Bounds from concavity in the site-dependent Hubbard model on a chain with triangles, 7-rings and four sites per cell at n = 1

Spin-½ electrons move on an infinite one-dimensional lattice with sites A, B, C and D in each cell. Each cell's bonds, with the far end's cell offset in brackets, are of four types:
  α: A–C, A–D
  β: C–D
  γ: A–B(1), B–A(1)
  δ: C–D(1)
Coordination numbers are 4 for A, 2 for B, and 3 for C and D.

  H = −Σ_bonds t T_ij + Σ_sites U d_i,

with T_ij = Σ_σ (c†_iσ c_jσ + h.c.), n_i = n_i↑ + n_i↓ and d_i = n_i↑ n_i↓. Here t = 1; U = 8 on A; U = 0 on B, C and D. There is n = 1 electron per site, and e is the ground-state energy per site. Let x = 8 be the value of U where it is not zero. What do energy bounds at other values of x prove about w = ⟨∂H/∂x⟩ per site, in any ground state at x = 8?

Bounds on e and w are rounded outwards (lower ones down, upper ones up). Gaps come from the printed numbers.

Here w = 0.25⟨d_i on A⟩, averaged over equivalent terms. The ground state at x = 8 is a trial state at any other x, so e(x) ≤ e(8) + (x − 8)w. A lower bound at a larger x therefore limits w from below, and one at a smaller x from above.

Lower bounds come from Anderson's argument. In a symmetry-averaged state equivalent terms have equal means, so one cell of H − μ Σ n_i has the same mean as any cluster operator h with the same total coefficient for each type of term. That mean is at least the lowest level of h over all particle numbers, or the sum of these if several clusters share h. The equivalent sites are C ~ D. The coefficients are optimized on the sites A0 C0 D0 D1 (I) and A0 C0 D0 B1 (II), and then on A0 B1 C1 A2 C2 D2 B3 D3, there with T_ij and S_i·S_j allowed on further pairs (S_i the spin at i), in 32 s a point. Sites are named by position, so B1 is site B of cell 1. Upper bounds are from matrix-product states of bond dimension up to 56. The gap between the two is given relative to the energy that the upper bound gains over uncorrelated sites, filled at random so as to minimize just the on-site terms. These have energy 0.

At x = 8, with sites numbered from 1 as listed, the coefficients on four sites, at μ = −0.03, round to
  h on I = −0.44 T_12 − 0.05 T_13 − 0.99 T_23 − T_24 − 0.02 n_1 + 0.07 n_2 − 0.11 n_3 + 0.11 n_4.
  h on II = −1.51(T_12 + T_13)/2 − 0.01 T_23 − 2 T_14 + 8 d_1 + 0.05 n_1 + 0.03 n_4 − 0.01(n_2 + n_3)/2.
With 0, 1, 2, … electrons the lowest levels are about 0.00, −1.46, −2.911, −2.912, −2.913, −2.911, −2.909, −1.40, 0.10 on I; 0.00, −2.23, −3.618, −3.623, −3.628, −3.623, −3.618, −0.51, 8.14 on II. The proved minima give e ≥ [−2.9133 − 3.6279 − 0.03 × 4]/4 ≥ −1.666. A separate certificate, not shown, has less rounded coefficients, and its own minima over all particle numbers give −1.665.

At x = 16, the coefficients on four sites, at μ = −0.03, round to
  h on I = −0.44 T_12 − 0.05 T_13 − T_23 − T_24 + 0.59 d_1 − 0.04 n_1 + 0.07 n_2 − 0.1 n_3 + 0.1 n_4.
  h on II = −1.51(T_12 + T_13)/2 − 2 T_14 + 15.41 d_1 + 0.07 n_1 + 0.03 n_4 − 0.01(n_2 + n_3)/2.
The levels are about 0.00, −1.46, −2.925, −2.927, −2.928, −2.920, −2.43, −0.89, 0.65 on I; 0.00, −2.22, −3.419, −3.424, −3.429, −3.426, −3.423, −0.22, 15.59 on II. The proved minima give e ≥ [−2.9281 − 3.4287 − 0.03 × 4]/4 ≥ −1.620. A separate certificate with less rounded coefficients gives −1.615.

The table's other lower bounds, including all those on 8 sites, come from separate certificates that are not shown. Unless stated otherwise, what follows uses the better lower bound in each row.
x | lower bound, 4 sites | lower bound, 8 sites | upper bound | gap
0 | −1.874 | −1.608 | – | –
2 | −1.780 | −1.528 | – | –
4 | −1.724 | −1.484 | −1.336 | 11%
6 | −1.689 | −1.458 | – | –
8 | −1.665 | −1.440 | −1.303 | 11%
12 | −1.634 | −1.418 | – | –
16 | −1.615 | −1.405 | −1.277 | 10%
24 | −1.594 | −1.391 | – | –
32 | −1.581 | −1.383 | – | –

The chords from x = 8 are:
  to 0: w ≤ (−1.303 + 1.608)/8 ≤ 0.039
  to 2: w ≤ (−1.303 + 1.528)/6 ≤ 0.038
  to 4: w ≤ (−1.303 + 1.484)/4 ≤ 0.046
  to 6: w ≤ (−1.303 + 1.458)/2 ≤ 0.078
  to 12: w ≥ (−1.418 + 1.303)/4 ≥ −0.029
  to 16: w ≥ (−1.405 + 1.303)/8 ≥ −0.013
  to 24: w ≥ (−1.391 + 1.303)/16 ≥ −0.006
  to 32: w ≥ (−1.383 + 1.303)/24 ≥ −0.004
So −0.004 ≤ w ≤ 0.038, from x = 32 and 2. The trial state has 0.005 (uncertified). With four sites the range is −0.012 to 0.072. The short chord to 12 is not the best, and over so small a step the gap 0.137 amounts to 0.034 in w. The lower limit adds nothing to the obvious w ≥ 0.

At x = 4 the best chords go to 32 and 0: w ≥ (−1.383 + 1.336)/28 ≥ −0.002 and w ≤ (−1.336 + 1.608)/4 ≤ 0.068, against 0.012 in the trial state.
At x = 16 the best chords go to 32 and 4: w ≥ (−1.383 + 1.277)/16 ≥ −0.007 and w ≤ (−1.277 + 1.484)/12 ≤ 0.018, against 0.002 in the trial state.
These two ranges overlap, so they do not prove that w changes at all. Concavity also fills in the table: e(10) is at least the average of −1.440 and −1.418, so at least −1.429, and at most −1.303 + 2 × (0.038) ≤ −1.227.